A sum of squares for free fermions on a graph of seven sites and seven bonds

The c are fermion operators, and n = c†c. There are N particles. Enclose the lowest eigenvalue E₀ of
  H = −n₇ − (c†₁c₂ + c†₂c₃ + c†₂c₄ + c†₂c₅ + c†₄c₆ + c†₅c₆ + c†₆c₇ + h.c.); N = 3

Bounds are rounded outwards (lower ones down, upper ones up). Unless stated otherwise, percentages come from the rounded numbers as printed.

The aim is to write the energy as a constant plus squares A†A, whose means cannot be negative. H is unchanged by complex conjugation and the site permutations (1 3) and (4 5). Average the ground state over the group that these generate, and write ≃ between operators that then have equal means. Then H ≃ −n₇ − 4c†₁c₂ − 4c†₂c₄ − 4c†₄c₆ − 2c†₆c₇. Take
  A₁ = 5c₁ − 7c₄ − 4c₅ + 11c₆ − 4c₇
    A₁†A₁ = 25n₁ + 49n₄ + 16n₅ + 121n₆ + 16n₇ − (35c†₁c₄ + 20c†₁c₅ − 55c†₁c₆ + 20c†₁c₇ − 28c†₄c₅ + 77c†₄c₆ − 28c†₄c₇ + 44c†₅c₆ − 16c†₅c₇ + 44c†₆c₇ + h.c.) ≃ 25n₁ + 65n₄ + 121n₆ + 16n₇ − 110c†₁c₄ + 110c†₁c₆ − 40c†₁c₇ + 56c†₄c₅ − 242c†₄c₆ + 88c†₄c₇ − 88c†₆c₇
  A₂ = 2c₁ − 12c₂ + 10c₃ + c₄ + 10c₅ − 3c₆
    A₂†A₂ = 4n₁ + 144n₂ + 100n₃ + n₄ + 100n₅ + 9n₆ − (24c†₁c₂ − 20c†₁c₃ − 2c†₁c₄ − 20c†₁c₅ + 6c†₁c₆ + 120c†₂c₃ + 12c†₂c₄ + 120c†₂c₅ − 36c†₂c₆ − 10c†₃c₄ − 100c†₃c₅ + 30c†₃c₆ − 10c†₄c₅ + 3c†₄c₆ + 30c†₅c₆ + h.c.) ≃ 104n₁ + 144n₂ + 101n₄ + 9n₆ − 288c†₁c₂ + 40c†₁c₃ + 264c†₁c₄ − 72c†₁c₆ − 264c†₂c₄ + 72c†₂c₆ + 20c†₄c₅ − 66c†₄c₆
  A₃ = 2c†₁ + 3c†₂ + 2c†₃ − 4c†₆ − 6c†₇
    A₃†A₃ = 69 − 4n₁ − 9n₂ − 4n₃ − 16n₆ − 36n₇ − (6c†₁c₂ + 4c†₁c₃ − 8c†₁c₆ − 12c†₁c₇ + 6c†₂c₃ − 12c†₂c₆ − 18c†₂c₇ − 8c†₃c₆ − 12c†₃c₇ + 24c†₆c₇ + h.c.) ≃ 69 − 8n₁ − 9n₂ − 16n₆ − 36n₇ − 24c†₁c₂ − 8c†₁c₃ + 32c†₁c₆ + 48c†₁c₇ + 24c†₂c₆ + 36c†₂c₇ − 48c†₆c₇
  A₄ = 4c†₁ + 9c†₂ + 3c†₃ + 6c†₄ + 6c†₅ + 7c†₆ + 4c†₇
    A₄†A₄ = 243 − 16n₁ − 81n₂ − 9n₃ − 36n₄ − 36n₅ − 49n₆ − 16n₇ − (36c†₁c₂ + 12c†₁c₃ + 24c†₁c₄ + 24c†₁c₅ + 28c†₁c₆ + 16c†₁c₇ + 27c†₂c₃ + 54c†₂c₄ + 54c†₂c₅ + 63c†₂c₆ + 36c†₂c₇ + 18c†₃c₄ + 18c†₃c₅ + 21c†₃c₆ + 12c†₃c₇ + 36c†₄c₅ + 42c†₄c₆ + 24c†₄c₇ + 42c†₅c₆ + 24c†₅c₇ + 28c†₆c₇ + h.c.) ≃ 243 − 25n₁ − 81n₂ − 72n₄ − 49n₆ − 16n₇ − 126c†₁c₂ − 24c†₁c₃ − 168c†₁c₄ − 98c†₁c₆ − 56c†₁c₇ − 216c†₂c₄ − 126c†₂c₆ − 72c†₂c₇ − 72c†₄c₅ − 168c†₄c₆ − 96c†₄c₇ − 56c†₆c₇
  (Σn − 3) ≃ −3 + 2n₁ + n₂ + 2n₄ + n₆ + n₇, whose mean is 0
Let W = A₁†A₁ + A₂†A₂ + 2A₃†A₃ + A₄†A₄ − 47(Σn − 3), and compare it with the energy term by term:
operator | coefficient in W | in 120H
c†₁c₂ | −288 + 2·(−24) − 126 = −462 | −480
c†₂c₄ | −264 − 216 = −480 | −480
c†₄c₆ | −242 − 66 − 168 = −476 | −480
c†₆c₇ | −88 + 2·(−48) − 56 = −240 | −240
n₇ | 16 + 2·(−36) − 16 − 47 = −119 | −120
n₁ | 25 + 104 + 2·(−8) − 25 − 47·2 = −6 | 0
c†₁c₄ | −110 + 264 − 168 = −14 | 0
c†₁c₆ | 110 − 72 + 2·32 − 98 = 4 | 0
c†₁c₇ | −40 + 2·48 − 56 = 0 | 0
n₄ | 65 + 101 − 72 − 47·2 = 0 | 0
c†₄c₅ | 56 + 20 − 72 = 4 | 0
c†₄c₇ | 88 − 96 = −8 | 0
n₆ | 121 + 9 + 2·(−16) − 49 − 47 = 2 | 0
c†₁c₃ | 40 + 2·(−8) − 24 = 0 | 0
n₂ | 144 + 2·(−9) − 81 − 47 = −2 | 0
c†₂c₆ | 72 + 2·24 − 126 = −6 | 0
c†₂c₇ | 2·36 − 72 = 0 | 0
1 | 2·69 + 243 − 47·(−3) = 522 | 0
So 120H ≃ W − 522 + 6n₁ + 2n₂ − 2n₆ − n₇ − 18c†₁c₂ + 14c†₁c₄ − 4c†₁c₆ + 6c†₂c₆ − 4c†₄c₅ − 4c†₄c₆ + 8c†₄c₇. As ⟨W⟩ ≥ 0 and products of n's have means in [0, 1] and the other terms in [−½, ½], E₀ ≥ (−522 − 2 − 1 − 9 − 7 − 2 − 3 − 2 − 2 − 4)/120 = −277/60 ≥ −4.6167.

For an upper bound, take the product (unnormalized; a ket lists its sites' occupations, and its own creation operators stand in the order of those sites):
  2|100⟩ + 3|010⟩ + 2|001⟩ on sites 1, 2 and 3, with ⟨c†₁c₂⟩ = ⟨c†₂c₃⟩ = 6/17
  |1010⟩ + 3|1001⟩ + |0110⟩ + 3|0101⟩ + 4|0011⟩ on sites 4, 5, 6 and 7, with ⟨c†₄c₆⟩ = ⟨c†₅c₆⟩ = 1/3, ⟨c†₆c₇⟩ = 1/6, ⟨n₇⟩ = 17/18
The blocks are created one after another. Between two of them, hopping has mean 0, and densities are independent. This gives −4·(6/17) − 4·(1/3) − 2·(1/6) = −157/51 from the hopping and −17/18 from the site terms. So ⟨H⟩ = −1231/306 ≤ −4.0228.

Hence −4.6167 ≤ E₀ ≤ −4.0228, a gap of 19% of the energy that the trial state gains by hopping (3.078). Numerically (uncertified) E₀ ≈ −4.3953, so the upper bound has 63% of the slack. Of the unrounded lower bound's slack in the ground state, in shares rounded to add up, the squares in turn hold 2%, 1%, 1%, 4%, and the leftover terms 92%.